How small can the nobelium atom be?

The nobelium atom has 102 electrons and a fixed nucleus, with H = Σᵢ(−½∇ᵢ² − 102/rᵢ) + W (continuum, nonrelativistic, atomic units), where W sums 1/rᵢⱼ over 5151 pairs. What do bounds on energies prove about ⟨Σrᵢ⟩, ⟨Σrᵢ²⟩ and ⟨Σ1/rᵢ²⟩ in an exact ground state, of energy E?

Bounds are rounded outwards (lower ones down, upper ones up), as are the two percentages that pin ⟨Σ1/rᵢ²⟩. The gap and percentages come from the printed numbers.

The Hartree–Fock determinant [Rn] 5f¹⁴ 7s² ¹S gives E ≤ −32789. So for an observable A and any number t, a lower bound L on H + tA gives, in the ground state, t⟨A⟩ ≥ L − E ≥ L + 32789. Smearing the 102 electrons to Gaussians of width s lowers their repulsion, and their difference from a screening charge (charges q shaped like exp(−r²/a²)) has a positive Coulomb energy. Dropping that square gives Onsager's inequality W ≥ Σᵢu(rᵢ) − D, with u(r) = maxₛ[Σq erf(r/√(a² + s²))/r − 1/(√(2π)s)] and D = ΣΣqq′/√(π(a² + a′²)). That leaves independent electrons, whose lowest levels we add up. At t = 0, (q, a) = (3.9, 0.021), (15.3, 0.077), (38.7, 0.23), (41.7, 0.77) gives D ≤ 12770.65 (the unrounded sum of self-energies near 289, 1213, 2598, 901 and cross terms near 844, 737, 238, 2755, 930, 2266). At a few radii, with one term for each Gaussian and the smeared electron's self-energy last, adding the terms as rounded:

r | best s | u(r) | screened charge 102 − ru
0.01 | 0.011 | 175 + 221 + 190 + 61 − 36 = 611 | 95.9
0.03 | 0.016 | 116 + 209 + 188 + 61 − 25 = 549 | 85.5
0.1 | 0.034 | 39.0 + 138.8 + 176.9 + 60.7 − 11.7 = 403.7 | 61.6
0.3 | 0.081 | 13.0 + 51.0 + 118.4 + 57.9 − 4.9 = 235.4 | 31.4
1 | 0.27 | 3.90 + 15.30 + 38.70 + 38.24 − 1.48 = 94.66 | 7.3
3 | 1.2 | 1.30 + 5.10 + 12.89 + 13.86 − 0.33 = 32.82 | 3.5
10 | 4.2 | 0.390 + 1.529 + 3.867 + 4.166 − 0.095 = 9.857 | 3.4

Lower bounds on the filled levels of −½∇² − 102/r + u are 1s² −4606.58, 2s² −820.73, 2p⁶ −798.78, 3s² −215.30, 3p⁶ −203.84, 3d¹⁰ −181.92, 4s² −57.71, 4p⁶ −52.13, 4d¹⁰ −41.53, 4f¹⁴ −26.62, 5s² −13.02, 5p⁶ −10.66, 5d¹⁰ −6.40, 6s² −2.05, 6p⁶ −1.48, 5f¹⁴ −1.24, 6d² −0.76, so E ≥ −20522.18 − 12770.65 ≥ −33293. That gap, 504 or 1.5% of the upper bound's size, gets divided by t, so t can't be small, while a large t distorts the atom.

The virial theorem puts the kinetic energy at T ≤ 33293. Hardy's inequality gives ⟨Σ1/rᵢ²⟩ ≤ 8T ≤ 266344. Filling oscillator shells, 2 × 1.5 + 6 × 2.5 + 12 × 3.5 + 20 × 4.5 + 30 × 5.5 + 32 × 6.5 = 523, gives ⟨Σrᵢ²⟩ ≥ 523²/2T ≥ 4. Filling hydrogenic ones gives ⟨Σ1/rᵢ⟩ ≤ 2√((2/2 + 8/8 + 18/18 + 32/32 + 42/50)T) ≤ 803, so ⟨Σrᵢ⟩ ≥ 102²/803 ≥ 12.9. Adding tA to the one-electron potential, and refitting the screening, gives, around the best t:

A | t | L | ⟨A⟩
Σ1/rᵢ² | −0.02 | −34516 | ≤ 86350
Σ1/rᵢ² | −0.05 | −36900 | ≤ 82220
Σ1/rᵢ² | −0.1 | −44687 | ≤ 118980
Σ1/rᵢ² | 0.03 | −31798 | ≥ 33033
Σ1/rᵢ² | 0.07 | −30218 | ≥ 36728
Σ1/rᵢ² | 0.15 | −27882 | ≥ 32713
Σrᵢ | 50 | −31203 | ≥ 31.7
Σrᵢ | 100 | −29476 | ≥ 33.1
Σrᵢ | 200 | −26378 | ≥ 32.0
Σrᵢ² | 50 | −32076 | ≥ 14
Σrᵢ² | 100 | −31266 | ≥ 15
Σrᵢ² | 200 | −29939 | ≥ 14

With the term 100r², (q, a) = (2.4, 0.016), (8.8, 0.053), (25.1, 0.14), (66.1, 0.4) gives D ≤ 15948.58 and, per electron, the lower bounds 1s² −4556.75, 2s² −772.80, 2p⁶ −750.87, 3s² −169.49, 3p⁶ −157.92, 3d¹⁰ −135.57, 4s² −12.57, 4p⁶ −7.00, 4d¹⁰ 3.60, 4f¹⁴ 18.37, 5s² 42.48, 5p⁶ 45.25, 5d¹⁰ 50.31, 5f¹⁴ 56.60, 5g¹⁰ 61.13, so H + tA ≥ −15317.22 − 15948.58 ≥ −31266. Hence ⟨Σrᵢ²⟩ ≥ (−31266 + 32789)/100 ≥ 15. Compared with t = 0, this filling has 10 more in 5g, with 2 fewer in 6s, 6 fewer in 6p and 2 fewer in 6d.

With the term 100r, (q, a) = (2.5, 0.017), (9.4, 0.054), (27.7, 0.15), (62.6, 0.41) gives D ≤ 15999.87 and, per electron, the lower bounds 1s² −4553.16, 2s² −764.56, 2p⁶ −743.19, 3s² −155.48, 3p⁶ −144.42, 3d¹⁰ −123.29, 4s² 7.69, 4p⁶ 13.11, 4d¹⁰ 23.37, 4f¹⁴ 37.52, 5s² 64.20, 5p⁶ 66.87, 5d¹⁰ 71.77, 5f¹⁴ 78.01, 5g¹⁰ 83.64, so H + tA ≥ −13476.08 − 15999.87 ≥ −29476. Hence ⟨Σrᵢ⟩ ≥ (−29476 + 32789)/100 ≥ 33.1.

The term −0.05/r² lowers the effective l of s states to √(¼ − 0.1) − ½ = −0.11. Then (q, a) = (3.6, 0.018), (14.5, 0.071), (39, 0.22), (42.4, 0.76) gives D ≤ 12946.28 and, per electron, the lower bounds 1s² −5984.56, 2s² −960.72, 2p⁶ −832.61, 3s² −247.06, 3p⁶ −211.03, 3d¹⁰ −184.84, 4s² −66.63, 4p⁶ −54.14, 4d¹⁰ −42.31, 4f¹⁴ −26.85, 5s² −15.67, 5p⁶ −11.29, 5d¹⁰ −6.67, 6s² −2.51, 6p⁶ −1.60, 5f¹⁴ −1.35, 7s² −0.85, so H + tA ≥ −23953.02 − 12946.28 ≥ −36900. Hence ⟨Σ1/rᵢ²⟩ ≤ (−36900 + 32789)/(−0.05) ≤ 82220.

For comparison, per electron in the determinant's (not canonical) orbitals:

subshell | ⟨1/r²⟩ | ⟨r⟩ | ⟨r²⟩
1s | 20616 | 0.0148 | 0.000295
2s | 2359 | 0.0617 | 0.00446
2p | 788 | 0.0520 | 0.00327
3s | 564 | 0.152 | 0.0264
3p | 189 | 0.144 | 0.0240
3d | 111 | 0.124 | 0.0180
4s | 160 | 0.319 | 0.114
4p | 53.7 | 0.317 | 0.113
4d | 30.6 | 0.309 | 0.110
4f | 19.5 | 0.290 | 0.0970
5s | 44.0 | 0.642 | 0.460
5p | 14.4 | 0.665 | 0.494
5d | 7.35 | 0.725 | 0.596
5f | 3.17 | 0.954 | 1.09
6s | 7.22 | 1.50 | 2.52
6p | 2.07 | 1.70 | 3.27
7s | 0.434 | 4.87 | 26.9
sum over all 102 | 55591 | 61.4 | 107

So ⟨Σ1/rᵢ²⟩, of which 1s supplies 74%, is pinned between 66% and 148% of the determinant's value. The bound on ⟨Σrᵢ⟩ reaches 54% (from T alone, 21%), and that on ⟨Σrᵢ²⟩, of which 7s supplies 50%, reaches 14% (from T alone, 3.7%). Neither gets an upper bound, since for t < 0 the energy is unbounded below.